A lower bound from overlapping impurity models for a triakis tetrahedron in the Hubbard model

The eight sites have one orbital each, and the 18 bonds are 1–2–3–4, 1–3, 1–4, 1–5, 1–6, 1–7, 2–4, 2–5, 2–6, 2–8, 3–5, 3–7, 3–8, 4–6, 4–7 and 4–8. The Hamiltonian is H = −t Σ hᵢⱼ + Σ εᵢnᵢ + U Σ nᵢ↑nᵢ↓, where hᵢⱼ = Σσ (c†ᵢσ cⱼσ + h.c.) hops along a bond. Here t = 1 and U = 6, so energies are in units of t. The site energy εᵢ is −1 on sites 1, 2, 3 and 4, and 0 elsewhere.

We bound E₀, the lowest energy of this finite lattice model with four electrons, by writing H as small impurity models plus free electrons.

Bounds are rounded outwards (lower ones down, upper ones up, after a tiny safety margin that can shift even round values). Gaps and their percentages come from the printed numbers.

The one-electron levels are −5.606, −1 (three times), 1 (three times) and 1.606, so four free electrons leave an open shell, with two in the three orbitals at −1. The best determinant found, which breaks spin symmetry with |n↑ − n↓| up to 0.36, gives −11.067 and a Lanczos vector of spin 0 over 784 determinants gives E₀ ≤ −11.692. The difference, 0.625, serves as the correlation energy.

Let P be the spin-summed density matrix of free electrons at a temperature τ. For τ = 2, the best of seven tried for single sites, the chemical potential is −3.07 and the occupations, each rounded from its full value, are 1.56, 0.52 (×3), 0.23 (×3) and 0.18. In P, site i is tied to just one other orbital, its bath fᵢ ∝ Σ Pᵢⱼcⱼ over j ≠ i. Since 6n↑n↓ = 3(n − 1)² + 3(n − 1), we take from H, for each site, the two-orbital piece 3(nᵢ − 1)² − vΣσ(c†ᵢσfᵢσ + h.c.) + a(nᵢ − 1) + b(Σσ f†ᵢσfᵢσ − 1), with fᵢ normalized. What remains has no interaction, and the lowest energies of all the parts add up to a lower bound, although the fᵢ overlap. A piece's lowest energy is taken over all electron numbers. Below, fᵢ is row i of 100P, rounded and without its smallest entries, for the first of the equivalent sites; v, a and b are tuned; and the slack is the piece's mean in the symmetry-averaged trial state less its bound.

sites | fᵢ ∝ | v | a | b | energy ≥ | slack
1, 2, 3, 4 | 22c₂ + 22c₃ + 22c₄ + 18c₅ + 18c₆ + 18c₇ + 3c₈ | 0.59 | 2.17 | −0.83 | −0.8875 | 0.229
5, 6, 7, 8 | 18c₁ + 18c₂ + 18c₃ + 3c₄ + 3c₆ + 3c₇ + 3c₈ | 0 | 3 | 0 | −0.0001 | 0.044

The 8 pieces add up to at least −3.5504. H's one-body matrix less theirs has eigenvalues e = −3.6979, −3.6807 (three times), −1.7737 (three times) and −1.2988, and the remainder is Σ e(n − 1) over those orbitals, plus Σεᵢ + (U/2)(4 − 8) = −16. With 4 electrons Σ e(n − 1) is at least 6.602, so E₀ ≥ −16 + 6.602 − 3.5504 = −12.9484. The 8 pieces' slacks add up to 1.092, which is 87% of the 1.2564 between this and the upper bound.

With P unrounded, τ sets how far the baths reach. A piece can also be a bond with its baths (orthogonalized to it and each other), any one-body terms and tuned shares of U. Each bound is found and verified in about 0.07 s for sites and 0.2 s for bonds, and gaps are shares of the correlation energy.

τ | neighbours' share of Σ Pᵢⱼ², i ≠ j | E₀ ≥ from 8 sites | gap | E₀ ≥ from 18 bonds | gap
0.1 | 99% | −13.166 | 236% | −12.447 | 121%
0.2 | 99% | −13.166 | 236% | −12.447 | 121%
0.3 | 99% | −13.166 | 236% | −12.445 | 120%
0.5 | 99% | −13.164 | 236% | −12.421 | 117%
0.7 | 99.6% | −13.121 | 229% | −12.378 | 110%
1 | 99% | −13.026 | 213% | −12.325 | 101%
2 | 99% | −12.935 | 199% | −12.289 | 96%

At τ = 2, the 40 connected triples with their baths (up to six orbitals, 22 s) give E₀ ≥ −11.960, a gap of 43%. Without baths, the bounds and gaps are −13.212 (243%) for sites, −13.213 (243%) for bonds, −13.212 (243%) for triples and −13.137 (231%) for connected sets of four. At best, −11.960 ≤ E₀ ≤ −11.692. At other U, the best of those temperatures give:

U | best determinant | E₀ ≤ | τ | E₀ ≥ from sites | gap | τ | E₀ ≥ from bonds | gap
0.5 | −13.0069 | −13.0143 | 2 | −13.1832 | 2282% | 2 | −13.0927 | 1059%
1 | −12.8078 | −12.8358 | 2 | −13.1558 | 1143% | 2 | −12.9852 | 534%
2 | −12.424 | −12.525 | 2 | −13.105 | 574% | 2 | −12.792 | 264%
4 | −11.710 | −12.043 | 2 | −13.013 | 291% | 2 | −12.481 | 132%
8 | −10.496 | −11.427 | 2 | −12.885 | 157% | 2 | −12.164 | 79%